Rydberg blockade on a 14-site fragment of the face-centred cubic lattice, at detuning Δ = 6

Among 14 atoms, the blockaded pairs are 1–5, 1–7, 2–8, 2–10, 3–5, 3–10, 3–11, 3–12, 4–5, 4–6, 4–12, 5–7, 5–12, 5–13, 7–13, 8–10, 8–14, 9–11, 10–11, 10–12, 10–14. No such pair may be doubly excited. In units of half the Rabi frequency, H = −Σ σˣᵢ − Δk on the allowed configurations, where k counts excited atoms and Δ = 6. Bound the lowest energy E₀.

Bounds, including those on Hψ/ψ, ⟨k⟩ and the cliques' levels, are rounded outwards (lower ones down, upper ones up) unless marked ≈. Widths come from the printed bounds.

Keeping the blockade only inside the cliques {1}, {2}, {3,12}, {4,6}, {5,7,13}, {8,10,14}, {9,11} enlarges the space, which can only lower the energy. Each clique is then a superatom whose drive grows as √size, with lowest level −(6 + √(36 + 4×3))/2 > −6.465, −(6 + √(36 + 4×2))/2 > −6.317 and −(6 + √(36 + 4×1))/2 > −6.163, so E₀ ≥ −2×6.465 − 3×6.317 − 2×6.163 = −44.207.

Off-diagonal elements are ≤ 0, so E₀ ≥ min Hψ/ψ for any ψ > 0 (Barta). The N(k) configurations with k excitations leave at most F(k) atoms free to be excited. Take ψ = 3.1ᵏ. Then Hψ/ψ (last column) is lowest for an excited set that leaves the most free:
k | N | such a set | its free atoms | F | −k/3.1 − 6k − 3.1F ≥
0 | 1 | {} | {1…14} | 14 | −43.4
1 | 14 | {6} | {1,2,3,5,7…14} | 12 | −43.53
2 | 70 | {1,13} | {2,3,4,6,8…12,14} | 10 | −43.65
3 | 162 | {1,6,13} | {2,3,8…12,14} | 8 | −43.77
4 | 190 | {1,2,13,14} | {3,4,6,9,11,12} | 6 | −43.9
5 | 114 | {1,2,6,13,14} | {3,9,11,12} | 4 | −44.02
6 | 34 | {1,2,3,9,13,14} | {4,6} | 2 | −44.14
7 | 4 | {1,2,3,4,9,13,14} | {} | 0 | −44.26
So this ψ gives E₀ ≥ −44.26. From above, ψ = 7.3ᵏ weights the rows by N×53.29ᵏ, mostly k = 6 (13.6%) and k = 7 (85.5%). The unrounded weights give ⟨k⟩ ≥ 6.845, so E₀ ≤ −(6 + 2/7.3)⟨k⟩ ≤ −42.94.

Now let ψ be any function of k. Barta gives E₀ ≥ −44.22 if every ratio r(k) = ψ(k+1)/ψ(k) has F(k)r(k) ≤ 44.22 − 6k − k/r(k−1). Rounding each down:
  r(0) = 44.22/14 → 3.158
  r(1) = (44.22 − 6 − 1/3.158)/12 → 3.158
  r(2) = (44.22 − 12 − 2/3.158)/10 → 3.158
  r(3) = (44.22 − 18 − 3/3.158)/8 → 3.158
  r(4) = (44.22 − 24 − 4/3.158)/6 → 3.158
  r(5) = (44.22 − 30 − 5/3.158)/4 → 3.159
  r(6) = (44.22 − 36 − 6/3.159)/2 → 3.16
and finally 44.22 − 42 − 7/3.16 ≈ 0.0048 ≥ 0. This is a tridiagonal eigenproblem with squared off-diagonals (k+1)F(k) = 14, 24, 30, 32, 30, 24, 14. Rayleigh's upper bound replaces F(k) by its mean (k+1)N(k+1)/N(k), giving 14, 2²×70/14 ≈ 20.0, 3²×162/70 ≈ 20.8, 4²×190/162 ≈ 18.8, 5²×114/190 ≈ 15.0, 6²×34/114 ≈ 10.7, 7²×4/34 ≈ 5.76.

Or each excited atom brings its own factor:
atoms | neighbours | factor | true occupation ≈
6, 9 | 6: {4} | 3.16 | 0.83
1, 2, 13, 14 | 1: {5,7} | 6.03 | 0.97
4, 11 | 4: {5,6,12} | 3.16 | 0.13
7, 8 | 7: {1,5,13} | 0.16 | <0.0001
3, 12 | 3: {5,10,11,12} | 3.16 | 0.48
5, 10 | 5: {1,3,4,7,12,13} | 0.11 | <0.0001
Of the 589 configurations, none is worse than the first of these three:
  {1,2,13,14} excited, {3,4,6,9,11,12} free: −24 − 4/6.03 − 6×3.16 ≥ −43.624
  {1,13} excited, {2,3,4,6,8…12,14} free: −12 − 2/6.03 − 2×6.03 − 6×3.16 − 0.16 − 0.11 ≥ −43.622
  none excited, all free: −4×6.03 − 6×3.16 − 2×0.11 − 2×0.16 ≥ −43.620
So E₀ ≥ −43.624, against −44.26 with one factor.

Barta's and Rayleigh's bounds, each optimized separately, with parameters counted after symmetry and widths relative to the 1.3891 that driving provably gains below −42:
  ψ(k), from the two tridiagonal eigenvalues (7 parameters): [−44.2164, −42.9504], 91%
  a factor per excited atom (6 parameters, 0.1 s): [−43.6128, −43.3518], 19%
  × a function of k (12 parameters): [−43.6013, −43.3519], 18%
  × a factor per free atom (16 parameters, 0.2 s): [−43.3998, −43.3862], 0.98%
  × second-neighbour pair factors (25 parameters, 0.3 s): [−43.3997, −43.3864], 0.96%
  eigenvector (all 589 configurations): [−43.3892, −43.3891]

With 25 parameters, the ψ found by minimizing ⟨H⟩ has min Hψ/ψ ≈ −47.01, while Barta's best ψ has ⟨H⟩ ≈ −43.3841.

Eigenvectors also give E₀ ≥ −41.6956 at Δ = 5.75 and −45.087 at 6.25. By concavity in Δ, the ground state's ⟨k⟩ lies between 4(43.3891 − 41.6956) = 6.774 and 4(45.087 − 43.3891) = 6.7916. So a measurement finds one of the 4 maximum independent sets with probability ≥ ⟨k⟩ − 6 ≥ 0.774 (numerically 0.80).